Eight protons and eight neutrons in the 0g9/2 shell with pairing and a hexadecapole force: bounds on the lowest I = 4, T = 0 level

Eight protons and eight neutrons occupy one j = 9/2 orbit, a finite basis of 20 states, as in the simplest model of ⁹⁶Cd on a ⁸⁰Zr core. In MeV,
H = −5 n₀ − 0.6 n₁ − 0.02 n₂ + 0.4 n₃ + 0.41 n₄ + 0.02 n₅ − 0.38 n₆ − 0.26 n₇ + 0.43 n₈ − 0.13 n₉,
where n_J counts the pairs of angular momentum J = 0, …, 9 (isospin 1 for even J, 0 for odd). The pair energies are those of a hexadecapole–hexadecapole attraction, rounded, with a further 4 MeV of attraction for J = 0. Bound E, the lowest of the seven levels with total spin I = 4 and isospin T = 0.

Bounds are rounded outwards (lower ones down, upper ones up), and the certificate's collected terms down. Gaps and percentages come from the printed numbers.

⟨H⟩ depends only on the mean n_J ≥ 0, so minimizing it under any conditions that every state obeys bounds E from below. There are 16·15/2 = 120 pairs, so E ≥ 120·(−5) = −600. Written as a sum over pairs, T² fixes Y = n₀ + n₂ + n₄ + n₆ + n₈ at T(T + 1)/2 + 3·16·14/8 = 84. Likewise I² fixes X = 2 n₁ + 6 n₂ + 12 n₃ + 20 n₄ + 30 n₅ + 42 n₆ + 56 n₇ + 72 n₈ + 90 n₉ at I(I + 1) + 16·14·j(j + 1) = 20 + 5544 = 5564. These sum rules give −249.42, at n₀ = 931/18, n₈ = 581/18 and n₉ = 36.

The square of the rank-k multipole operator (k = 2, …, 9) can't be negative. Recoupled into pairs, it is G_k = 16 + 2 Σ R_k(J) n_J ≥ 0, with R_k(J) = −10(−1)^J{9/2 9/2 J; 9/2 9/2 k} (a 6j symbol). The isovector one (k ≥ 1) is G′_k = 48 + 2 (Σ_(J even) − 3 Σ_(J odd)) R_k(J) n_J ≥ 0. The four holes form pairs too. In a channel of w = 2J + 1 (singlet) or 3(2J + 1) (triplet) states, reordering the operators counts h_J = n_J + w(1 − 2·16/20) ≥ 0 of them, so n₀ ≥ 9/5, n₁ ≥ 9/5, n₂ ≥ 9, n₃ ≥ 21/5, n₄ ≥ 81/5, n₅ ≥ 33/5, n₆ ≥ 117/5, n₇ ≥ 9, n₈ ≥ 153/5 and n₉ ≥ 57/5. The SO(5) quasi-spin Casimir gives n₀ = [(16 − v)(10 − v)/4 + t(t + 1)]/10 at seniority v and reduced isospin t. State counting allows (v, t) = (2, 1) and (4, 0), with n₀ = 3 and 9/5, so n₀ ≤ 3.

Of these 28 inequalities the minimum violates 17. Each step imposes the violated one that raises the bound most. Only the closest runners-up are named, and bounds come from the unrounded minima.
1. Imposing n₀ ≤ 3 gives E ≥ −56.22, at n₀ = 3, n₁ = 49/4, n₆ = 81 and n₉ = 95/4. In its place, G₅ (which was −100) would give −85.97, G₇ (which was −89) would give −106.36 and G₉ (which was −87) would give −117.24.
2. G₆ = 16 + (858 n₀ + 130 n₁ − 416 n₂ − 160 n₃ + 328 n₄ + 104 n₅ − 365 n₆ + 247 n₇ − 75 n₈ + 9 n₉)/429 is −42.7 there. Imposing G₆ ≥ 0 gives E ≥ −36.19, at n₀ = 3, n₄ ≈ 10.85, n₆ ≈ 57.33, n₇ = 36 and n₈ ≈ 12.82. In its place, n₈ ≥ 153/5 would give −36.34, n₄ ≥ 81/5 would give −41.52 and G′₆ (which was −28) would give −42.72.
3. G₇ = 16 − (43758 n₀ − 5746 n₁ − 21216 n₂ + 11424 n₃ + 11288 n₄ − 19176 n₅ + 12597 n₆ − 4603 n₇ + 927 n₈ − 81 n₉)/21879 is −21.6 there. Imposing G₇ ≥ 0 gives E ≥ −26.89, at n₀ = 3, n₂ ≈ 10.59, n₄ ≈ 7.37, n₆ ≈ 40.06, n₇ = 36 and n₈ ≈ 22.98. In its place, n₂ ≥ 9 would give −28.29.
4. Imposing n₃ ≥ 21/5 gives E ≥ −19.32, at n₀ = 3, n₂ ≈ 10.50, n₃ = 21/5, n₄ ≈ 7.32, n₆ ≈ 34.18, n₇ = 159/5 and n₈ ≈ 29.00. In its place, G′₆ (which was −51) would give −19.89.
5. Imposing n₄ ≥ 81/5 gives E ≥ −14.30, at n₀ = 3, n₂ ≈ 14.77, n₃ = 21/5, n₄ = 81/5, n₆ ≈ 28.02, n₇ ≈ 15.37, n₈ ≈ 22.01 and n₉ ≈ 16.43. In its place, G′₆ (which was −35) would give −14.52.
6. G′₁ = 48 − (198 n₀ − 570 n₁ + 174 n₂ − 450 n₃ + 118 n₄ − 234 n₅ + 30 n₆ + 78 n₇ − 90 n₈ + 486 n₉)/99 is −65.4 there. Imposing G′₁ ≥ 0 gives E ≥ −10.80, at n₀ = 3, n₂ ≈ 10.35, n₃ = 21/5, n₄ = 81/5, n₆ ≈ 24.25, n₇ ≈ 27.28, n₈ ≈ 30.20 and n₉ ≈ 4.52. In its place, n₈ ≥ 153/5 would give −10.93.
7. Imposing n₅ ≥ 33/5 gives E ≥ −10.34, at n₀ = 3, n₂ ≈ 8.82, n₃ = 21/5, n₄ = 81/5, n₅ = 33/5, n₆ ≈ 27.62, n₇ ≈ 15.63, n₈ ≈ 28.36 and n₉ ≈ 9.57. In its place, G₃ (which was −15) would give −10.43.
8. Imposing n₈ ≥ 153/5 gives E ≥ −9.58, at n₀ = 3, n₁ ≈ 6.72, n₂ ≈ 9.01, n₃ = 21/5, n₄ = 81/5, n₅ = 33/5, n₆ ≈ 25.19, n₈ = 153/5 and n₉ ≈ 18.48. In its place, n₁ ≥ 9/5 would give −10.28.
9. G₅ = 16 − (858 n₀ + 338 n₁ − 247 n₂ − 387 n₃ − 17 n₄ + 339 n₅ + 104 n₆ − 376 n₇ + 204 n₈ − 36 n₉)/429 is −10.0 there. Imposing G₅ ≥ 0 gives E ≥ −9.48, at n₀ = 3, n₁ ≈ 3.31, n₂ ≈ 8.30, n₃ = 21/5, n₄ = 81/5, n₅ = 33/5, n₆ ≈ 25.90, n₇ ≈ 9.60, n₈ = 153/5 and n₉ ≈ 12.29. In its place, G′₂ (which was −63) would give −9.48.
10. Imposing n₂ ≥ 9 gives E ≥ −9.13, at n₀ = 3, n₁ ≈ 3.302, n₂ = 9, n₃ = 21/5, n₄ = 81/5, n₅ = 33/5, n₆ = 126/5, n₇ ≈ 8.866, n₈ = 153/5 and n₉ ≈ 13.032.
11. G′₂ = 48 + (66 n₀ − 174 n₁ + 43 n₂ − 69 n₃ + n₄ + 57 n₅ − 32 n₆ + 96 n₇ − 12 n₈ − 108 n₉)/33 is −1.0 there. Imposing G′₂ ≥ 0 gives E ≥ −9.12, at n₀ = 3, n₁ ≈ 3.246, n₂ = 9, n₃ = 21/5, n₄ = 81/5, n₅ = 33/5, n₆ = 126/5, n₇ ≈ 9.009, n₈ = 153/5 and n₉ ≈ 12.944. In its place, n₇ ≥ 9 would give −9.12.
Now all 28 hold, and G₆, G₇, G′₁ and G₅ are no longer tight. For a certificate, subtract the conditions with rounded multipliers, collect terms, and give all 120 pairs the lowest coefficient:
H ≥ H − 4.425 (3 − n₀) − 0.9247 h₃ − 0.8964 h₄ − 0.4232 h₅ − 0.6503 h₈ − 0.5293 h₂ − 0.007418 G′₂ + 0.01881 (Y − 84) − 0.005172 (X − 5564)
≥ 59.42732 − 0.57103 n₀ − 0.57124 n₁ − 0.57119 n₂ − 0.57126 n₃ − 0.57126 n₄ − 0.57118 n₅ − 0.57123 n₆ − 0.57122 n₇ − 0.57118 n₈ − 0.57121 n₉
≥ 59.42732 − 120·0.57126 ≥ −9.13. The unrounded certificate, which isn't printed, proves the stronger −9.12.
Leaving out one group at a time, the linear program falls to −15.59 without the hole pairs, to −13.11 without seniority and by just 0.0005 (before rounding) without the G′_k, and can spare the even-rank G_k or the odd-rank G_k.

Trial states in this sector bound E from above. One of greatest G₂, with n_J ≈ 2.25, 2.23, 10.72, 4.67, 16.97, 6.69, 23.47, 9.01, 30.60, 13.40, gives E ≤ −3.66. The best I = 4, T = 0 vector in 114 determinants (0.1 s), with n_J ≈ 3.00, 2.06, 9.08, 4.37, 17.47, 7.13, 23.72, 9.98, 30.73, 12.47, gives E ≤ −7.35. The best vector's excess of 1.78 MeV over −9.13 comes from the certificate's terms (multiplier times value in the unrounded state), led by 0.8964·1.27 for h₄ (64%), 0.4232·0.527 for h₅ (13%), 0.9247·0.170 for h₃ (9%), 0.007418·12.7 for G′₂ (5%) and 0.6503·0.128 for h₈ (5%).

For O of the form a†a†a† (T1) or a†a†a (T2), the three-body terms of O†O + OO† ≥ 0 cancel, which leaves 49 matrix conditions on the n_J, of size ≤ 10. Step 11 violates 14, above all T2 at rank 5/2 and isospin 1/2. That one implies −57 n₀ − 84 n₁ + 74 n₂ + n₃ + 3 n₄ + 52 n₅ − 21 n₆ + 78 n₇ − 15 n₈ − 31 n₉ ≥ 0, where step 11 has −68, and this cut alone gives −9.09. With all 49, a minimum (uncertified) has n_J ≈ 3.00, 2.76, 9.00, 4.20, 16.20, 6.64, 25.20, 10.19, 30.60, 12.21.
conditions | E ≥ | gap | time
sum rules | −249.42 | 4195% | <1 ms
linear program | −9.12 | 31% | 4 ms
+ T1 | −9.12 | 31% | 40 ms
+ T2 | −9.04 | 29% | 0.1 s
Gaps to the upper bound are shares of the 5.77 MeV of binding below −1.58, the mean energy of all T = 0 states. So −9.04 ≤ E ≤ −7.35 MeV, with the lower bound from the T2 row, whose own certificate isn't printed.

Adding ⟨H⟩ ≤ −7.35 and extremizing each n_J encloses its mean in the true lowest state.
J | linear program | + T1, T2
0 | 2.60 to 3.00 | 2.60 to 3.00
1 | 1.80 to 3.55 | 1.80 to 3.12
2 | 9.00 to 10.91 | 9.00 to 10.72
3 | 4.20 to 5.86 | 4.20 to 5.49
4 | 16.20 to 18.03 | 16.20 to 18.02
5 | 6.60 to 8.76 | 6.60 to 8.29
6 | 23.40 to 25.60 | 23.40 to 25.60
7 | 9.00 to 12.00 | 9.00 to 11.58
8 | 30.60 to 32.18 | 30.60 to 31.94
9 | 11.40 to 13.64 | 11.40 to 13.47
An average state of this isospin has n₀ = 28/15, so the lowest one has at least 1.3 times as many J = 0 pairs.